Quantum bond vibrations in a C₁₆H₁₂²⁻ skeleton with one five-membered ring, one six-membered ring and one seven-membered ring

In a Su–Schrieffer–Heeger model without Coulomb terms, 18 π electrons in all, each of spin ½, move on 16 carbon atoms, bonded along 1–2–3–4–5–6–7–8–9–10–1, 4–8, 5–11–12–13–14–15–16–11. The one-electron matrix h has −t on each of the 18 bonds, and each t is the coordinate of its own untruncated oscillator, with the potential (t − 1)²/κ and the quantum ω. In units of an unstrained bond's hopping, κ = 0.5 and ω = 0.05. Enclose the ground energy E, counted from the free oscillators' zero-point energy.

Bounds are rounded outwards (lower ones down, upper ones up), and both terms of a bond's energy are rounded so as to lower it. The tables' gaps come from the printed numbers.

At t = 1, det(x + h) = (x − 1)(x + 1)(x¹⁴ − 17x¹² + 112x¹⁰ − 2x⁹ − 363x⁸ + 16x⁷ + 605x⁶ − 38x⁵ − 492x⁴ + 26x³ + 168x² − 2x − 16). The occupied Hückel levels are −2.429, −2.043, −1.665, −1.398, −1.140, −1.000, −0.835, −0.379, 0.399, which before rounding give −20.979. A Lewis structure that doubles 1–10, 2–3, 4–5, 6–7, 8–9, 11–16, 12–13, at t = 1.5, gives E ≤ −7·2.5 = −17.5.

At any geometry the electrons' energy is at least −tr|X| + 2μ, with X = h − μ, and tr|X| ≤ tr(A + XA⁻¹X)/2 for every matrix A > 0. That is quadratic in the t's, so H lies above a set of softened harmonic oscillators. For μ = 0 and a diagonal A, each atom adds −A/2. A bond gains −ct², with c the mean of 1/A on its two atoms, and its ground energy is −c/(1 − κc) + (ω/2)(√(1 − κc) − 1).
A = 2, as in McClelland's bound, gives E ≥ −16·1 − 18(0.6667 + 0.0034) = −28.0618. Better, take A = 1.9 on the twelve atoms with two bonds and 2.3 on the four atoms with three bonds:
nine bonds of type 2–2: c = 10/19, 1 − κc = 14/19, energy −0.7143 − 0.0036
six bonds of type 2–3: c = 210/437, 1 − κc = 332/437, energy −0.6326 − 0.0033
three bonds of type 3–3: c = 10/23, 1 − κc = 18/23, energy −0.5556 − 0.0029
So E ≥ −(12·1.9 + 4·2.3)/2 − 9·0.7179 − 6·0.6359 − 3·0.5585 = −27.952.

From above, relaxing the bonds to t = 1 + κp, with p the bond order, moves the levels to −3.09, −2.67, −2.18, −1.79, −1.47, −1.34, −1.05, −0.54, 0.41, at an elastic cost of 3.230. From the unrounded levels, that determinant gives E ≤ −24.190, and mixing in states with one phonon and one electron–hole pair gives E ≤ −24.216 (30 ms). The unrounded levels' HOMO–LUMO gap goes from 0.268 to 0.565. The tables give upper minus lower bound relative to the upper bound's gain over Hückel, here 3.237. The choice A = |X|, with μ at the Fermi level, makes the inequality exact at one geometry. At the relaxed one its diagonal is 1.61, 1.75, 1.60, 2.00, 2.05, 1.75, 1.79, 2.03, 1.60, 1.75, 2.04, 1.74, 1.78, 1.77, 1.78, 1.74. The first two rows are worked above, and each later bound is a separate certificate with a full matrix A.
A | E ≥ | gap
a number | −28.0618 | 119%
by number of bonds | −27.952 | 115%
|X| with every t ≈ 1.29 | no bound: the oscillators are unstable | undefined
|X| at the relaxed geometry | −24.328 | 3.5%
optimized (50 ms) | −24.323 | 3.3%

At the relaxed geometry the comparison potential touches the true one and is convex, so for classical nuclei that geometry is the global minimum (to 10⁻⁶ in energy). The optimized A leaves frequencies of 0.37 to 0.87 times ω. Against the determinant it loses 0.133, 3.4% of that in the potential's minimum and 96.6% in zero-point energy, while the phonon admixture gains 0.026. Uncertified:
bonds | Hückel p | relaxed t | mean t in the lower bound
1–2 | 0.55 | 1.27 | 1.27
1–10 | 0.52 | 1.25 | 1.26
2–3 | 0.74 | 1.39 | 1.37
3–4 | 0.34 | 1.15 | 1.16
4–5, 4–8 | 0.58 | 1.30 | 1.29
5–6 | 0.56 | 1.29 | 1.28
5–11 | 0.40 | 1.18 | 1.19
6–7 | 0.63 | 1.32 | 1.32
7–8 | 0.62 | 1.31 | 1.31
8–9 | 0.31 | 1.13 | 1.15
9–10 | 0.77 | 1.40 | 1.38
11–12, 11–16 | 0.61 | 1.31 | 1.30
12–13, 15–16 | 0.68 | 1.34 | 1.34
13–14, 14–15 | 0.66 | 1.33 | 1.33

one change | range of relaxed t | E ≥, relaxed A | E ≥, optimized A | E ≤ | gap
ω = 0.03 | as above | −24.273 | −24.271 | −24.206 | 2.0%
ω = 0.3 | as above | −25.016 | −24.897 | −24.325 | 17%
ω = 0.5 | as above | −25.567 | −25.301 | −24.395 | 27%
ω = 1 | as above | −26.943 | −26.205 | −24.529 | 47%
κ = 0.1 | 1.03 to 1.08 | −21.652 | −21.652 | −21.624 | 4.3%
κ = 0.2 | 1.06 to 1.16 | −22.323 | −22.321 | −22.271 | 3.9%
κ = 0.3 | 1.08 to 1.24 | −22.991 | −22.989 | −22.918 | 3.7%
κ = 1.2 | 1.27 to 1.99 | unstable | −29.039 | −28.786 | 3.2%
κ = 1.5 | 1.31 to 2.24 | unstable | −31.095 | −30.755 | 3.5%